Temple and Schur bounds for Fe₄ as a butterfly

All 4 sites are Fe³⁺ (s = 5/2). H = Σ J Sᵢ·Sⱼ over 5 bonds (model values, cm⁻¹):
J = 70 on 2–3
J = 60 on 1–4, 2–4
J = 40 on 1–3
J = 10 on 1–2
Bound E(S), the lowest energy of total spin S, and find the ground state's spin.

Bounds are rounded outwards (lower ones down, upper ones up), and the squared elements w and the terms of Schur's sum are rounded up. Errors and differences come from the printed numbers.

With S(…) summing spins, H is H₀ = 10 S₁·S₂ + 60 S(1,2)·S(3,4) plus V = −20 S₁·S₃ + 10 S₂·S₃. If S(1,2) and S(3,4) have spins a and b, H₀ has Kambe's levels ε = −25 a(a+1) − 30 b(b+1) + 30 S(S+1) − 87.5. Piece by piece,
  −20 S₁·S₃ ≥ −20×(5/2)×(5/2) = −125
  10 S₂·S₃ ≥ −10×(5/2)×(5/2 + 1) = −87.5
So V ≥ −125 − 87.5 = −212.5.

By Weyl, a sector's nth level is at least its nth ε − 212.5; ρ is this bound for n = 2. Its first Kambe state has ⟨H⟩ = η ≥ E, where each bond of V adds J × projection factors × the dot product of the groups it joins. V's squared elements w to other states follow from 6j symbols, and only nonzero ones are listed. Temple gives E ≥ η − Σw/(ρ − η) if η < ρ. The Schur complement gives E ≥ L if L < ρ and Σ w/(ε − 212.5 − L) ≤ η − L.

S = 0, 6 multiplets: (a, b) = (5, 5) at ε = −1737.5, (4, 4) at −1187.5, (3, 3) at −747.5, (2, 2) at −417.5, …
  η = −1737.5 − 20×(1/2)×(1/2)×(−30) + 10×(1/2)×(1/2)×(−30) = −1662.5, and ρ = −1400.
  To (4, 4) at −1187.5: w = (−20 − 10)²×275/144 < 1718.8
  Temple: E ≥ −1662.5 − 1718.8/262.5 ≥ −1669.05.
  Schur: L = −1668.9 works, as 1718.8/268.9 ≤ 6.392 ≤ 6.4.

S = 1, 15 multiplets: (a, b) = (5, 5) at ε = −1677.5, (4, 5) at −1427.5, (5, 4) at −1377.5, (4, 4) at −1127.5, …
  η = −1677.5 − 20×(1/2)×(1/2)×(−29) + 10×(1/2)×(1/2)×(−29) = −1605, and ρ = −1640.
  To (4, 5) at −1427.5: w = (−20 − 10)²×3/8 = 337.5
  To (5, 4) at −1377.5: w = (−20 + 10)²×3/8 = 37.5
  To (4, 4) at −1127.5: w = (−20 − 10)²×11/6 = 1650
  Temple fails, as η ≥ ρ.
  Schur: L = −1648.9 works, as 337.5/8.9 + 37.5/58.9 + 1650/308.9 ≤ 37.9214 + 0.6367 + 5.3416 = 43.8997 ≤ 43.9.

S = 2, 21 multiplets: (a, b) = (5, 5) at ε = −1557.5, (4, 5) at −1307.5, (5, 4) at −1257.5, (3, 5) at −1107.5, …
  η = −1557.5 − 20×(1/2)×(1/2)×(−27) + 10×(1/2)×(1/2)×(−27) = −1490, and ρ = −1520.
  To (4, 5) at −1307.5: w = (−20 − 10)²×13/12 = 975
  To (5, 4) at −1257.5: w = (−20 + 10)²×13/12 < 108.4
  To (4, 4) at −1007.5: w = (−20 − 10)²×91/54 < 1517
  Temple fails, as η ≥ ρ.
  Schur: L = −1541.53 works, as 975/21.53 + 108.4/71.53 + 1517/321.53 ≤ 45.286 + 1.516 + 4.719 = 51.521 ≤ 51.53.

Diagonalization certifies −1665.7913 ≤ E(0) ≤ −1665.7912. Errors from that upper end, relative to η − E ≈ −1662.5 + 1665.7912 = 3.2912, with Schur and Ritz keeping the lowest Kambe states exactly:
  Weyl: ≥ −1950 (8635%)
  Temple: ≥ −1669.05 (99.0%)
  1 state: ≥ −1668.9 (94%), ≤ −1662.5 (100%)
  2 states: ≥ −1665.804 (0.39%), ≤ −1665.753 (1.2%)
  3 states: ≥ −1665.7914 (<0.01%), ≤ −1665.7909 (<0.01%)
With the true second level, about −1147.90, in place of ρ, Temple's formula would give −1662.5 − 1718.8/514.6 ≈ −1665.840, an error of 1.5%.

For other spins Weyl gives E(3) ≥ −1590 from (5, 5), E(4) ≥ −1350 from (5, 5), E(5) ≥ −1050 from (5, 5), and no less for the rest. So S = 0 is lowest, by between −1648.9 + 1665.7912 = 16.8912 and −1605 + 1665.7913 = 60.7913 cm⁻¹.